Cluster expansion of a lattice gas on the stuffed kagome lattice: how to share the energy among clusters

The infinite stuffed kagome lattice consists of the integer points (x, y), of type A where x and y are both even and B elsewhere, with metric R² = x² + xy + y². Each site has an occupation n = 0 or 1, and H = Σ V nᵢnⱼ + Σ W nᵢnⱼnₖ + Σ Y nᵢnⱼnₖnₗ − Σ μ nᵢ, counting each pair once, with couplings labelled by symmetry class. W acts on every image of the equilateral triangle (0,0), (1,0), (0,1) (3/2 per site). Y acts on every image of the rhombus (0,0), (1,0), (−1,1), (0,1) (3/2 per site).

class | R² | example | pairs per site
1 | 1 | (0,0) to (1,0), A–B | 3/2
1′ | 1 | (1,0) to (0,1), B–B | 3/2

Bound the ground-state energy per site, E₀, for (V₁, V₁′, W, Y, μ) = (6, 6, −2, −1, 5), (6, 5, −1, 2, 22) and (3, 2, −1, 1, 7).

With spatial averages θ = ⟨n⟩, P = ⟨nᵢnⱼ⟩, T = ⟨nᵢnⱼnₖ⟩ and U = ⟨nᵢnⱼnₖnₗ⟩, the energy per site is E = (3/2)V₁P₁ + (3/2)V₁′P₁′ + (3/2)WT + (3/2)YU − (1/4)μθ_A − (3/4)μθ_B. If a cluster's energy ε averages to E over its symmetry images, then E₀ ≥ min ε. Equal shares divide each coefficient by the number of such terms in the cluster. Optimized shares, from a linear program, move weight between terms that are congruent under the lattice's symmetries. Consistent marginals also allow differences of congruent products that are not in H, which average to zero too. Every bound is checked exactly on all states. The clusters need not be nested, and a site's letter also stands for its value.

sites | cluster | terms in θ_A, θ_B, P₁, P₁′, T, U | states up to symmetry
7 | a (0,−1), b (1,−1), c (−1,0), d (0,0), e (1,0), f (−1,1), g (0,1) | 1, 6, 6, 6, 6, 6 | 26
8 | a (0,−1), b (1,−1), c (−1,0), d (0,0), e (1,0), f (−1,1), g (0,1), k (1,1) | 1, 7, 6, 8, 6, 6 | 144
12 | a (1,−1), b (2,−1), c (0,0), d (1,0), e (2,0), f (−1,1), g (0,1), k (1,1), l (2,1), m (−1,2), o (0,2), p (1,2) | 3, 9, 12, 12, 9, 6 | 752

The 7-site cluster can be checked by hand. The table below lists its states up to symmetry, with their sums of the terms in θ_A, θ_B, P₁, P₁′, T, U, and their energies.
For (6, 6, −2, −1, 5), equal shares for (θ_A, θ_B, P₁, P₁′, T, U) are (−5/4, −5/8, 3/2, 3/2, −1/2, −1/4), which gives ε₁ ≥ −15/8.
For (6, 5, −1, 2, 22), equal shares are (−11/2, −11/4, 3/2, 5/4, −1/4, 1/2), which gives ε₂ ≥ −37/4.
For (3, 2, −1, 1, 7), equal shares are (−7/4, −7/8, 3/4, 1/2, −1/4, 1/4), which gives ε₃ ≥ −21/8.

abcdefg | sums of its terms | 8ε₁ | 4ε₂ | 8ε₃
0000000 | 0, 0, 0, 0, 0, 0 | 0 | 0 | 0
0000001 | 0, 1, 0, 0, 0, 0 | −5 | −11 | −7
0000011 | 0, 2, 0, 1, 0, 0 | 2 | −17 | −10
0000110 | 0, 2, 0, 0, 0, 0 | −10 | −22 | −14
0000111 | 0, 3, 0, 2, 0, 0 | 9 | −23 | −13
0001000 | 1, 0, 0, 0, 0, 0 | −10 | −22 | −14
0001001 | 1, 1, 1, 0, 0, 0 | −3 | −27 | −15
0001011 | 1, 2, 2, 1, 1, 0 | 12 | −28 | −14
0001110 | 1, 2, 2, 0, 0, 0 | 4 | −32 | −16
0001111 | 1, 3, 3, 2, 2, 1 | 25 | −27 | −11
0010100 | 0, 2, 0, 0, 0, 0 | −10 | −22 | −14
0010101 | 0, 3, 0, 1, 0, 0 | −3 | −28 | −17
0010111 | 0, 4, 0, 3, 0, 0 | 16 | −29 | −16
0011100 | 1, 2, 2, 0, 0, 0 | 4 | −32 | −16
0011101 | 1, 3, 3, 1, 1, 0 | 19 | −33 | −15
0011111 | 1, 4, 4, 3, 3, 2 | 38 | −26 | −8
0110001 | 0, 3, 0, 0, 0, 0 | −15 | −33 | −21
0110011 | 0, 4, 0, 2, 0, 0 | 4 | −34 | −20
0110110 | 0, 4, 0, 2, 0, 0 | 4 | −34 | −20
0110111 | 0, 5, 0, 4, 0, 0 | 23 | −35 | −19
0111001 | 1, 3, 3, 0, 0, 0 | 11 | −37 | −17
0111011 | 1, 4, 4, 2, 2, 1 | 32 | −32 | −12
0111110 | 1, 4, 4, 2, 2, 0 | 34 | −34 | −14
0111111 | 1, 5, 5, 4, 4, 3 | 51 | −25 | −5
1110111 | 0, 6, 0, 6, 0, 0 | 42 | −36 | −18
1111111 | 1, 6, 6, 6, 6, 6 | 68 | −16 | 4

For (6, 6, −2, −1, 5), take particles only where x − y ≡ 0 mod 3 (12-site √3×√3 cell). Its moments (θ_A, θ_B, P₁, P₁′, T, U) are (1/3, 1/3, 0, 0, 0, 0), so E₀ ≤ −5/3. The table gives a lowest state of each cluster under equal shares, and its lower bounds. Gaps, in brackets, are relative to the ordering energy (a uniformly random configuration’s energy minus this one’s), 49/32 + 5/3 = 307/96. Consistent marginals gain nothing over optimized shares on these clusters. An entry “same” repeats the bound to its left.

sites | lowest state | equal | optimized
7 | 0110001 | −15/8 (6.5%) | same
8 | 00010001 | −25/14 (3.7%) | −5/3
12 | 000101001010 | −5/3 | same

So E₀ = −5/3. On 8 sites equal shares pick 00010001, which, averaged over the cluster's symmetries, gives ⟨b⟩ = 0 but ⟨k⟩ = 1, although these are congruent.

For (6, 5, −1, 2, 22), take vacancies only where x − y ≡ 0 mod 3 (12-site √3×√3 cell). Its moments are (2/3, 2/3, 1/3, 1/3, 0, 0), so E₀ ≤ −55/6. Gaps, in brackets, are relative to the ordering energy, −55/8 + 55/6 = 55/24. Consistent marginals gain nothing over optimized shares on these clusters.

sites | lowest state | equal | optimized
7 | 0111001 | −37/4 (3.6%) | same
8 | 01110101 | −1091/112 (25%) | −55/6
12 | 111011001111 | −81/8 (42%) | −55/6

So E₀ = −55/6. On 8 sites equal shares pick 01110101, which gives ⟨e⟩ = 0 but ⟨k⟩ = 1.

For (3, 2, −1, 1, 7), take particles only where y ≡ 1 mod 2 (4-site cell). Its moments are (0, 2/3, 0, 1/3, 0, 0), so E₀ ≤ −5/2. Gaps, in brackets, are relative to the ordering energy, −55/32 + 5/2 = 25/32. Consistent marginals gain nothing over optimized shares on these clusters.

sites | lowest state | equal | optimized
7 | 0110001 | −21/8 (16%) | same
8 | 01100011 | −21/8 (16%) | −5/2
12 | 110001011101 | −17/6 (43%) | −5/2

So E₀ = −5/2. On 8 sites equal shares pick 01100011, which gives ⟨eg⟩ = 0 but ⟨ek⟩ = 1/2.

The linear programs for the two largest clusters took 0.07 s on 8 sites and 0.3 s on 12 sites.